A gap from dropping squares of the density: one B–C σ bond and one empty orbital of the molecule CB[SiH2]N with its C–B bond stretched to 2.45 Å

The molecule CH₈BNSi (SMILES CB[SiH2]N), with its C–B bond stretched from 1.57 to 2.45 Å. We keep 2 electrons in 3 localized RHF/6-31G orbitals, and freeze the other 38. Filled in the mean field: 1 = σ(C–B). Empty: 2 = σ*(C–B), 3 = p(B).
H = Σ h_pq E_pq + ½ Σ (pq|rs) (E_pq E_rs − δ_qr E_ps), where E_pq = a†_p↑ a_q↑ + a†_p↓ a_q↓. It is defined by these rounded integrals, in millihartree, with h_pq = h_qp and (pq|rs) = (qp|rs) = (rs|pq). Any others are small, and are set to zero.
h11 = −828, h22 = −544, h33 = −508, h12 = −37, h23 = −1
(11|11) = 455, (11|22) = 443, (11|33) = 322, (22|22) = 469, (22|33) = 365, (33|33) = 494
(12|12) = 139, (13|13) = 18, (23|23) = 24
(11|12) = 37, (22|12) = 13, (33|12) = −104
(13|23) = −20

The aim is a proved window on the lowest singlet level, with a gap that comes from an operator below H whose levels can be written down. The exact low levels and their states were computed first, by diagonalization. No proof relies on them, but they were used to pose the problem, and help to choose where to start, which bounds to try or keep and when to stop. A ket such as |u0d⟩ is the normalized, spin-adapted configuration with those occupations n1, n2, …, where u and d are single electrons that raise and lower the running spin by ½ (Condon–Shortley phases, creators in orbital order). Numbers are shown rounded, so 0.00 need not be exactly zero, and bounds are rounded outwards. Any number whose inputs aren't all shown comes from unrounded values, and a list of the lowest or largest may stop within a tie.

Setting up
E₁ ≤ E₂ ≤ … are the levels of H on the 6 singlet configurations of 2 electrons.
Measure energies from ⟨200|H|200⟩ = 2h11 + (11|11) = −2·828 + 455 = −1201. The mean field of |200⟩, F_pq = h_pq + Σ_r n_r [(pq|rr) − ½(pr|rq)], has F11 = −373, F22 = 203 and F33 = 118, with the rest at most 1 in size.
The diagonal energies:
  |200⟩ at 0
  ⟨u0d|H|u0d⟩ = F33 − F11 − (11|33) + 2(13|13) = 118 + 373 − 322 + 2·18 = 205 (σ → p(B))
  ⟨ud0|H|ud0⟩ = F22 − F11 − (11|22) + 2(12|12) = 203 + 373 − 443 + 2·139 = 411 (σ → σ*)
  |0ud⟩ at 538, |020⟩ at 582, |002⟩ at 679

A trial state for E₁
Let ψ be the normalized lowest state in a trial space of selected configurations, with the mean μ (an upper bound), the residual r = (H − μ)ψ and the variance σ² = |r|². Select |200⟩. Then μ = 0.0 and σ² = 19640. Adding a configuration f, with residual r and Δ = H_ff − μ, should lower μ by the second-order gain √(Δ²/4 + r²) − Δ/2 ≈ r²/Δ. Each addition cancels its share of σ², but brings new residuals.
Candidates to add:
  |020⟩ (σ² → σ*²): r = 139, Δ = 582, gain 31, share 98%
Add it. Then μ = −31.49 and σ² = 206. If the first level is E and the second is at least β > μ, then ⟨(H − E)(H − β)⟩ ≥ 0 gives Temple's bound E ≥ μ − σ²/(β − μ), whose last term is the loss.

Dropping every square
For any occupations ν, put ρ_pp = n_p − ν_p and, for p < q, ρ_pq = E_pq + E_qp. With a and b running over these pairs, H = c + Σ u_a ρ_a + W, where W = ½ Σ (a|b) ρ_a ρ_b and u_pq = h_pq + Σ_r [ν_r (pq|rr) − ½(pr|rq)]. Any part of W with a positive definite matrix is a sum of squares and can be dropped, as in Onsager's argument.
Take ν from |200⟩, so that u_pq = F_pq + ½ Σ_r (ν_r − 1)(pr|rq):
  u11 = −373 + ½(455 − 139 − 18) = −224
  u22 = 203 + ½(139 − 469 − 24) = 26
  u33 = 118 + ½(18 − 24 − 494) = −132
  u12 = 0 + ½(37 − 13 + 20) = 22
  u23 = −1
There W has the mean ½ Σ (pq|pq)⟨ρ_pq²⟩ = 139 + 18 = 157, so c = −157. The matrix (a|b) is positive definite, by an exact check, so W ≥ 0. That leaves the one-electron operator 291 + Σ u_pq E_pq. Rotating the orbitals to diagonalize u turns its diagonal into −225.9, 27.9 and −132.0. The lowest fillings in this sector:
  200, one singlet: 291 − 2·225.9 = −160.8
  101, one singlet: −160.8 + 225.9 − 132.0 = −66.9
  002, one singlet: −160.8 + 2·225.9 − 2·132.0 = 27.0
So E₁ ≥ −161 and E₂ ≥ −67. With β = −67, which isn't above μ, there's no bound yet.

Keeping squares within bonds
To keep more, split the orbitals into pieces, and keep back from W some squares within single pieces. Borrow ½ε ρ_pq² for each pair across pieces, with ε the least whole number that makes the rest positive definite given Σ ρ_pp = 0. For such a pair u ρ_pq − ½ε ρ_pq² ≥ −(|u| + ε) m, where m can be n_p + n_q, 2 or 4 − n_p − n_q, and we take these for ν_p + ν_q below, at and above 2. What remains is a sum of independent pieces, whose levels add.
The pieces are (1,2) and orbital 3. With nothing kept, ε = 0 and level 2 is β = −68, with one electron in (1,2) and one electron in orbital 3. Each round scans a grid of multiples for each square, and a grid of changes to all of them at once. Each row is the best of one scan.
Changing these multiples of squares, with any others as they were (a negative one is borrowed):
  35(ρ12 − 0.1(ρ22 − ρ11))²: ε = 0, β = −31
  50(ρ11 + ρ22)²: ε = 0, β = −18
  15(ρ12 − 0.1(ρ22 − ρ11))² and 50(ρ11 + ρ22)²: ε = 0, β = −2
Keep 15(ρ12 − 0.1(ρ22 − ρ11))² and 50(ρ11 + ρ22)². Level 2 then has one electron in (1,2) and one electron in orbital 3. Another round finds nothing worth keeping.
Keeping 15(ρ12 − 0.1(ρ22 − ρ11))² + 50(ρ11 + ρ22)², an exact check allows ε = 0. The pairs across pieces take c to −157 and the u_pp to −224, 25 and −133. Each piece's levels, for 0, 1, 2, … electrons:
  (1,2): 649; 288, 540; singlets 26, 310, 534 and triplet 250; 89, 341; 251
  orbital 3: 0; −133; −266
The lowest sums that can be a singlet:
  nothing excited: −157 + 25.9 + 0 = −131.1
  one electron in (1,2) and one electron in orbital 3: −157 + 288.1 − 133 = −1.9
  the second singlet of (1,2): −157 + 310.2 + 0 = 153.2
So E₁ ≥ −132 and E₂ ≥ −2. With β = −2, E₁ ≥ −31.49 − 206/29.5 = −38.5.

Keeping the Coulomb terms
For a diagonal bound, keep back C = ½κ Σ (pp|qq) ρ_pp ρ_qq − ½η Σ ρ_pp² from W, and borrow ½ε ρ_pq² for each p < q, with ε large enough that the rest is positive definite given Σ ρ_pp = 0. Since ρ_pq is at most m = 2 − |n_p + n_q − 2| in size, H is at least the diagonal B = c + Σ u_pp ρ_pp + C − Σ |u_pq| m − ½ε Σ m². Scan 21 pairs of κ and η. With β for level 2 of B, these rows have the best pair and some others:
  κ = 0 and η = 0: ε = 0, β = −88
  κ = 0.5 and η = 0: ε = 0, β = −12
  κ = 0.5 and η = 5: ε = 0, β = −17
  κ = 0.5 and η = 10: ε = 0, β = −22
  κ = 0.5 and η = 20: ε = 0, β = −32
  κ = 0.5 and η = 40: ε = 0, β = −52
  κ = 0.8 and η = 0: ε = 187.5, β = −528.5
With κ = 0.5 and η = 0, an exact check allows ε = 0, and B is lowest in this sector for these occupations:
  200, one singlet: −157 + 0 + 0 − 44 + 0 = −201
  101, one singlet: −157 + 92 + 76.25 − 23 + 0 = −11.75
  110, one singlet: −157 + 250 + 9.5 − 45 + 0 = 57.5
So E₁ ≥ −201 and E₂ ≥ −12. With β = −12, E₁ ≥ −31.49 − 206/19.5 = −42.1.

Giving the squares back to the lowest configurations
On |200⟩, |u0d⟩, |ud0⟩ and |0ud⟩, B is −201, −12, 57.5 and 274, whereas H_ff is 0, 205, 411 and 538. On the rest, B ≥ 329. Of three such sets of lowest configurations that were tried, this one best combines a wide gap with a small matrix.
Let i and j run over a model space, and on the span of the other configurations let H be at least a diagonal matrix with entries b_f > e. Completing the square in their amplitudes folds them into the effective Hamiltonian M_ij = H_ij − Σ_f H_if H_fj/(b_f − e) (Löwdin's partitioning). As H − e has no more negative eigenvalues than M − e, and M falls as e rises, level k is at least the lesser of e and M's k-th eigenvalue.
Fold into |200⟩, |u0d⟩, |ud0⟩ and |0ud⟩, with b_f = B_f and e = 135. This e is a round value near the best one, which was found numerically. The largest terms:
  |020⟩: couplings 139, 0, −34, −1.4; H_ff = 582, b_f − e = 200
  |002⟩: couplings 18, 0, −28, −1.4; H_ff = 679, b_f − e = 195
Then:
  M11 = 0 − 139²/200 − 18²/195 = −98
  M33 = 411 − 34²/200 − 28²/195 = 401
  M44 = 538 − 1.4²/195 − 1.4²/200 = 538
  M13 = 0 + 139·34/200 + 18·28/195 = 26
M's lower triangle:
  |200⟩: −98.3
  |u0d⟩: 0, 205
  |ud0⟩: 26, −1, 401.1
  |0ud⟩: 1, −161, −0.4, 538
Its eigenvalues are −100, 140, 402.5 and 603. So E₂ ≥ 135. With β = 135, E₁ ≥ −31.49 − 206/166 = −32.74.

Improving the trial state for E₁
Candidates to add:
  |ud0⟩: r = 0.22·34 = 7.5, Δ = 442, gain 0.13, share 27%
  |002⟩ (σ² → p(B)²): r = 0.975·18 − 0.22·24 = 12.3, Δ = 710, gain 0.21, share 73%
Add both. Then μ = −31.84903 and σ² = 0.115. So E₁ ≥ −31.849026 − 0.115/167 = −31.84972.

Result
So E₁ lies in [−31.84972, −31.84902], a window of 0.0007. Diagonalization gives E₁ = −31.849294 and E₂ = 140 (computed).
Temple's loss with each β, for the states with σ² = 206 and 0.1146:
  no squares kept, β = −67: no bound
  squares within bonds, β = −2: 7.0 and 0.0038
  Coulomb terms, β = −12: 11 and 0.0058
  folding, β = 135: 1.2 and 0.00069
  the exact E₂, β = 140: 1.2 and 0.00067

A second case: one B–C σ bond and one empty orbital of the molecule CB[SiH2]N with its C–B bond stretched to 3.45 Å

The molecule CH₈BNSi (SMILES CB[SiH2]N), with its C–B bond stretched from 1.57 to 3.45 Å. We keep 2 electrons in 3 atom-centred combinations of RHF/6-31G orbitals, and freeze the other 38. They are 1 = sp(C→B), 2 = sp(B→C), 3 = p(B).
Now H has these integrals:
h11 = −618, h22 = −523, h33 = −426, h12 = −51, h23 = 1
(11|11) = 568, (11|22) = 217, (11|33) = 174, (22|22) = 486, (22|33) = 425, (33|33) = 492
(12|12) = 6, (23|23) = 33
(11|12) = −12, (22|12) = −12, (33|12) = −14
(13|23) = −1

The aim is a proved window on the lowest singlet level, with a gap that comes from an operator below H whose levels can be written down. Again the exact levels and states were used to pose the problem, and help to choose where to start, which bounds to try or keep and when to stop.

Setting up
E₁ ≤ E₂ ≤ … are the levels of H on the 6 singlet configurations of 2 electrons.
Measure energies from ⟨ud0|H|ud0⟩ = h11 + h22 + (11|22) + (12|12) = −618 − 523 + 217 + 6 = −918. The mean field of |ud0⟩ has F11 = −120, F22 = −66, F33 = 156.5 and F12 = −63, with the rest at most 1 in size.
The lowest diagonal energies:
  |ud0⟩ at 0
  ⟨u0d|H|u0d⟩ = F33 − F22 + ½(22|22) − (22|33) − 1.5(12|12) + ½(23|23) = 156.5 + 66 + ½·486 − 425 − 1.5·6 + ½·33 = 48 (sp(B→C) → p(B))
  ⟨200|H|200⟩ = F11 − F22 + ½(11|11) + ½(22|22) − (11|22) − (12|12) = −120 + 66 + ½·568 + ½·486 − 217 − 6 = 250 (sp(B→C) → sp(C→B))
  |020⟩ at 358, |0ud⟩ at 427

A trial state for E₁
Select |ud0⟩. Then μ = 0.0 and σ² = 15900.
Candidates to add:
  |200⟩: r = −89.1, Δ = 250, gain 28.5, share 50%
  |020⟩ (sp(C→B) → sp(B→C)): r = −89, Δ = 358, gain 21, share 50%
Add both. Then μ = −45.7 and σ² = 29.8.

Dropping every square
Take ν from |ud0⟩, so that u_pq = F_pq + ½ Σ_r (ν_r − 1)(pr|rq):
  u22 = −66 + ½(−33) = −82.5
  u33 = 156.5 + ½(−492) = −89.5
  u11 = −120, u12 = −62.5, u23 = 1
There W has the mean ½ Σ (pq|pq)⟨ρ_pq²⟩ = 2·6 + ½·33 = 28.5, so c = −28.5. The rounded matrix (a|b) is positive definite, by an exact check, once 0.5 is added to each (pq|pq) with p < q. As ρ_pq² ≤ 4, this shows that W ≥ −½·0.5·4·3 = −3. That leaves the one-electron operator 171 + Σ u_pq E_pq. Rotating the orbitals to diagonalize u turns its diagonal into −166.5, −36.0 and −89.5. The lowest fillings in this sector:
  200, one singlet: 171 − 2·166.5 = −162.0
  101, one singlet: −162.01 + 166.5 − 89.5 = −85.01
  110, one singlet: −162.01 + 166.5 − 36.0 = −31.5
So E₁ ≥ −163 and E₂ ≥ −86. With β = −86, which isn't above μ, there's no bound yet.

Keeping squares within bonds
The pieces are (1,2) and orbital 3. With nothing kept, ε = 1 and level 2 is β = −86, with one electron in (1,2) and one electron in orbital 3.
Changing these multiples of squares:
  35(ρ22 − ρ11)²: ε = 1, β = −51
  50(ρ11 + ρ22)²: ε = 1, β = −36
  10(ρ22 − ρ11)² and 50(ρ11 + ρ22)²: ε = 1, β = −26
Keep 10(ρ22 − ρ11)² and 50(ρ11 + ρ22)². Level 2 then has one electron in (1,2) and one electron in orbital 3. Another round finds nothing worth keeping.
Keeping 10(ρ22 − ρ11)² + 50(ρ11 + ρ22)², an exact check allows ε = 1. The pairs across pieces take c to −31.5 and the u_pp to −121, −84.5 and −92.5. Each piece's levels, for 0, 1, 2, … electrons:
  (1,2): 405.5; 98, 228; singlets −110, 37, 154 and triplet 0; −108, 22; −5.5
  orbital 3: 0; −92.5; −185
The lowest sums that can be a singlet:
  nothing excited: −31.5 − 110.4 + 0 = −141.9
  one electron in (1,2) and one electron in orbital 3: −31.5 + 97.6 − 92.5 = −26.4
  the second singlet of (1,2): −31.5 + 36.9 + 0 = 5.4
So E₁ ≥ −142 and E₂ ≥ −27. With β = −27, E₁ ≥ −45.72 − 29.8/18.7 = −47.32.

Keeping the Coulomb terms
Scan 21 pairs of κ and η. With β for level 2 of B, these rows have the best pair and some others:
  κ = 0 and η = 0: ε = 0.5, β = −156
  κ = 0.5 and η = 5: ε = 0.5, β = −73.5
  κ = 0.8 and η = 5: ε = 0.5, β = −54
  κ = 1 and η = 5: ε = 0.5, β = −41.5
  κ = 1 and η = 10: ε = 0.5, β = −46.5
  κ = 1 and η = 20: ε = 0.5, β = −56.5
  κ = 1 and η = 40: ε = 0.5, β = −76.5
With κ = 1 and η = 5, an exact check allows ε = 0.5, and B is lowest in this sector for these occupations:
  110, one singlet: −28.5 + 0 + 0 − 126 − 1.5 = −156
  101, one singlet: −28.5 − 7 + 59 − 63.5 − 1.5 = −41.5
  200, one singlet: −28.5 − 37.5 + 305 − 125 − 2 = 112
So E₁ ≥ −156 and E₂ ≥ −42. With β = −42, E₁ ≥ −45.72 − 29.8/3.72 = −53.8.

Giving the squares back to the lowest configurations
On |ud0⟩ and |u0d⟩, B is −156 and −41.5, whereas H_ff is 0 and 48. On the rest, B ≥ 111. Of three such sets of lowest configurations that were tried, this one best combines a wide gap with a small matrix.
Fold into |ud0⟩ and |u0d⟩, with b_f = B_f and e = 30. This e is a round value near the best one, which was found numerically. The largest terms:
  |200⟩: couplings −89, 0; H_ff = 250, b_f − e = 82
  |020⟩: couplings −89, 0; H_ff = 358, b_f − e = 155
  |0ud⟩: couplings 0, −66; H_ff = 427, b_f − e = 257
  |002⟩: couplings −1.4, 0; H_ff = 558, b_f − e = 476
Then:
  M11 = 0 − 89²/82 − 89²/155 − 1.4²/476 = −148
  M22 = 48 − 66²/257 = 31
M's lower triangle:
  |ud0⟩: −148
  |u0d⟩: 1, 31
Its eigenvalues are −148 and 31. So E₂ ≥ 30. With β = 30, E₁ ≥ −45.7209 − 29.8/75.7 = −46.115.

Improving the trial state for E₁
Candidates to add:
  |u0d⟩: r = 0.94 = 0.94, Δ = 94, gain 0.0094, share 3%
  |002⟩ (sp(C→B) sp(B→C) → p(B)²): r = 0.203·33 − 0.94·1.41 = 5.37, Δ = 604, gain 0.048, share 97%
Add |002⟩, the best one of these for the window. Then μ = −45.7689 and σ² = 0.957. So E₁ ≥ −45.76889 − 0.957/75.8 = −45.7816. Instead, |u0d⟩ gives μ = −45.7303, σ² = 29.75, E₁ ≥ −46.1232.

Result
So E₁ lies in [−45.7816, −45.7688], a window of 0.0128. Diagonalization gives E₁ = −45.78034 and E₂ = 37 (computed).
Temple's loss with each β, for the states with σ² = 29.8 and 0.957:
  no squares kept, β = −86: no bound
  squares within bonds, β = −27: 1.6 and 0.051
  Coulomb terms, β = −42: 8.0 and 0.25
  folding, β = 30: 0.39 and 0.013
  the exact E₂, β = 37: 0.36 and 0.012